Building the Kantorovich potential of three electrons on 6 sites of a square lattice

A finite lattice model has three electrons, at most two per site. The sites are A (0,0), B (1,0), C (0,1), D (1,1), E (0,2), F (1,2):

  A B
  C D
  E F

The softened Coulomb pair energy 200/√(r² + 1) is rounded to w = 141, 115, 89, 82 at squared distances r² = 1, 2, 4, 5. A pair on one site has w = 200. The mean occupations are ρ = A 0.35, B 1.95, C 0.2, D 0.3, E 0.1, F 0.1. A plan is a mixture of configurations (lists of occupied sites) with these means, and V is the least mean repulsion of any plan. No quantum state with these occupations has less.

The pair energies are
    A   B   C   D   E   F
A 200 141 141 115  89  82
B     200 115 141  82  89
C         200 141 141 115
D             200 115 141
E                 200 141
F                     200

Given any potential u on the sites, call a configuration's repulsion minus its sum of u its net energy. If c is the lowest of the 50 net energies, averaging gives V ≥ c + Σ u_i ρ_i. Start from the Fermi–Amaldi potential, 2/3 of Σ_j w_ij ρ_j, rounded: u = A 283, B 348, C 254, D 286, E 192, F 201. The lowest is BBE, with c = 364 − 348 − 348 − 192 = −524, so V ≥ −524 + 953.55 = 429.55.

If every lowest configuration has at most k electrons in a set S, but ρ(S) > k, raising u on S by δ gains δ(ρ(S) − k), until a fuller configuration ties. Each step scans many sets for an S with a large gain. It lists the configurations that are lowest, then one that ties with them soonest and its present net energy.
1. S = AB has ρ = 2.3 but gets 2 from BBE. ABB has 3 there, at 482 − 283 − 348 − 348 = −497, so δ = 27. Now u = (310, 375, 254, 286, 192, 201), c = −578, V ≥ 437.65.
2. S = BD has ρ = 2.25 but gets 2 from ABB, BBE. BBD has 3 there, at 482 − 375 − 375 − 286 = −554, so δ = 24. Now u = (310, 399, 254, 310, 192, 201), c = −626, V ≥ 443.65.
3. S = CF has ρ = 0.3 but gets none from ABB, BBD, BBE. BBC has 1 there, at 430 − 399 − 399 − 254 = −622, so δ = 4. Now u = (310, 399, 258, 310, 192, 205), c = −626, V ≥ 444.85.
4. S = ACDEF has ρ = 1.05 but gets 1 from ABB, BBC, BBD, BBE. ABD has 2 there, at 397 − 310 − 399 − 310 = −622, so δ = 4. Now u = (314, 399, 262, 314, 196, 209), c = −630, V ≥ 445.05.
5. S = F has ρ = 0.1 but gets none from ABB, ABD, BBC, BBD, BBE. BBF has 1 there, at 378 − 399 − 399 − 209 = −629, so δ = 1. Now u = (314, 399, 262, 314, 196, 210), c = −630, V ≥ 445.15.

The lowest configurations can now be mixed into ρ, and such a plan attains the bound:
probability | configuration | repulsion | sum of u
0.3 | ABB | 141 + 141 + 200 = 482 | 1112
0.25 | BBD | 200 + 141 + 141 = 482 | 1112
0.2 | BBC | 200 + 115 + 115 = 430 | 1060
0.1 | BBE | 200 + 82 + 82 = 364 | 994
0.1 | BBF | 200 + 89 + 89 = 378 | 1008
0.05 | ABD | 141 + 115 + 141 = 397 | 1027
Hence V = 0.3·482 + 0.25·482 + 0.2·430 + 0.1·364 + 0.1·378 + 0.05·397 = 445.15, which is 269.86 below the mean field, ½Σ_ij w_ij ρ_i ρ_j ≈ 715.01. Relative to that 269.86, the gap was 5.8% initially, 2.8% after step 1, 0.11% after step 3 and 0.037% after step 4.

Since c doesn't depend on ρ, the same u is a tangent bound for every other density:
charge moved | tangent bound | exact | an optimal plan
0.1 from A to D | 445.15 + 0.1·0 = 445.15 | 445.15 | 0.35 BBD + 0.2 ABB + 0.2 BBC + 0.1 BBE + 0.1 BBF + 0.05 ABD
0.15 from C to F | 445.15 − 0.15·52 = 437.35 | 437.35 | 0.3 ABB + 0.25 BBD + 0.25 BBF + 0.1 BBE + 0.05 ABD + 0.05 BBC
0.15 from D to F | 445.15 − 0.15·104 = 429.55 | 429.55 | 0.3 ABB + 0.25 BBF + 0.2 BBC + 0.1 BBD + 0.1 BBE + 0.05 ABD
0.6 from B to F | 445.15 − 0.6·189 = 331.75 | 354.7 | 0.35 ABF + 0.35 BBF + 0.2 BCD + 0.1 BDE